One electron in S₂O₃⁵⁵⁺, with neighbouring nuclei 0.5 bohr apart

Nuclei of charges 16, 16, 8, 8 and 8 are fixed at the two apices and then the waist of a triangular bipyramid with all edges 0.5 bohr. In atomic units and in the continuum, an electron has h = −∇²/2 − Σ Zₖ/rₖ. Bound its lowest level E.

Final and intermediate bounds are rounded outwards (lower ones down, upper ones up), with their coefficients rounded in the safe direction and distances between nuclei down. Gaps come from the printed bounds.

1. The united atom. With kinetic shares 2/7, 2/7, 1/7, 1/7, 1/7, h is an average of atoms of charge 56, so E ≥ −56²/2 = −1568.

2. A ball around each nucleus. For any vector field F, −∇² ≥ div F − F². Take F outward, of size Z(1 − x²) with x = r/a, in disjoint balls of radius a, and zero outside. In a ball that leaves the potential −W, with W ≤ Z²(1 − x²)²/2 + 2Zx/a + Σ Zₖ/(dₖ − ax), summed over the other nuclei at distances dₖ. That sum is convex, so it lies below its chord. The resulting quartic is convex for x ≥ 0.6, and below that x² − x⁴/2 ≥ 0.82x². Outside the balls the attraction is harmonic, so it peaks on a surface, where it's below W. Hence E ≥ −max W.
Nuclei 1 and 2, a = 0.275: the chord runs from 24/0.5 + 16/0.8164 ≤ 67.60 to 24/0.225 + 16/0.5414 ≤ 136.3, so
W ≤ 195.6 + 185.1x − 256x² + 128x⁴ ≤ max(195.6 + 185.1²/(4·209.92), 252.7) = 252.7.
Nuclei 3, 4 and 5, a = 0.225: the chord runs from 48/0.5 = 96 to 48/0.275 ≤ 174.6, so
W ≤ 128 + 149.8x − 64x² + 32x⁴ ≤ max(128 + 0.6·149.8 − 0.36·52.48, 245.8) = 245.8.
So E ≥ −252.7.

3. A trial state. Put e^(−s) at nucleus 1, with s = 16r. Its kinetic energy is (1/2)·16², and its potential is 16·v(s), with v = 1/s − (1/s + 1)e^(−2s).
Charge 16 at the centre: v = 1.
Charge 24 at distance 0.5: s = 8 and v ≥ 0.12499.
Charge 16 at distance 0.5√(8/3): s ≤ 13.064 and v ≥ 0.076546.
So E ≤ (1/2)·16² − 16·(16 + 24·0.12499 + 16·0.076546) ≤ −195.5.

Result: −252.7 ≤ E ≤ −195.5. Relative to the trial state's total binding, 195.5, the gaps are 702% (united atom) and 29.3% (balls). The nuclei repel by 960/0.5 + 256/(0.5√(8/3)) ≥ 2233.5, so the total is at least 1980.8, above the −128 of separated nuclei.

Second case. Nuclei of charges 16, 16, 8, 8 and 8 are fixed at the two apices and then the waist of a triangular bipyramid with all edges 1.2 bohr.

1. The united atom. As in the last case.

2. A ball around each nucleus.
Nuclei 1 and 2, a = 0.6: the chord runs from 24/1.2 + 16/1.959 ≤ 28.17 to 24/0.6 + 16/1.359 ≤ 51.78, so
W ≤ 156.17 + 76.95x − 256x² + 128x⁴ ≤ max(156.17 + 76.95²/(4·209.92), 105.12) ≤ 163.3.
Nuclei 3, 4 and 5, a = 0.6: the chord runs from 48/1.2 = 40 to 48/0.6 = 80, so
W ≤ 72 + 66.67x − 64x² + 32x⁴ ≤ max(72 + 0.6·66.67 − 0.36·52.48, 106.67) ≤ 106.7.
So E ≥ −163.3.

3. A trial state. Put e^(−s) at nucleus 1, with s = 16r. Its kinetic energy is (1/2)·16², and its potential is 16·v(s), with v = 1/s − (1/s + 1)e^(−2s).
Charge 16 at the centre: v = 1.
Charge 24 at distance 1.2: s = 19.2 and v ≥ 0.052083.
Charge 16 at distance 1.2√(8/3): s ≤ 31.354 and v ≥ 0.031893.
So E ≤ (1/2)·16² − 16·(16 + 24·0.052083 + 16·0.031893) ≤ −156.1.

Result: −163.3 ≤ E ≤ −156.1. Relative to the trial state's total binding, 156.1, the gaps are 904% (united atom) and 4.6% (balls). The nuclei repel by 960/1.2 + 256/(1.2√(8/3)) ≥ 930.6, so the total is at least 767.3, above the −128 of separated nuclei.

Third case. Nuclei of charges 16, 16, 8, 8 and 8 are fixed at the two apices and then the waist of a triangular bipyramid with all edges 1.65 bohr.

1. The united atom. As in the last case.

2. A ball around each nucleus.
Nuclei 1 and 2, a = 0.825: the chord runs from 24/1.65 + 16/2.694 ≤ 20.49 to 24/0.825 + 16/1.869 ≤ 37.66, so
W ≤ 148.49 + 55.96x − 256x² + 128x⁴ ≤ max(148.49 + 55.96²/(4·209.92), 76.45) ≤ 152.3.
Nuclei 3, 4 and 5, a = 0.825: the chord runs from 48/1.65 ≤ 29.10 to 48/0.825 ≤ 58.19, so
W ≤ 61.1 + 48.49x − 64x² + 32x⁴ ≤ max(61.1 + 48.49²/(4·52.48), 77.59) ≤ 77.6.
So E ≥ −152.3.

3. A trial state. Put e^(−s) at nucleus 1, with s = 16r. Its kinetic energy is (1/2)·16², and its potential is 16·v(s), with v = 1/s − (1/s + 1)e^(−2s).
Charge 16 at the centre: v = 1.
Charge 24 at distance 1.65: s = 26.4 and v ≥ 0.037878.
Charge 16 at distance 1.65√(8/3): s ≤ 43.112 and v ≥ 0.023195.
So E ≤ (1/2)·16² − 16·(16 + 24·0.037878 + 16·0.023195) ≤ −148.4.

Result: −152.3 ≤ E ≤ −148.4. Relative to the trial state's total binding, 148.4, the gaps are 957% (united atom) and 2.6% (balls). The nuclei repel by 960/1.65 + 256/(1.65√(8/3)) ≥ 676.8, so the total is at least 524.5, above the −128 of separated nuclei.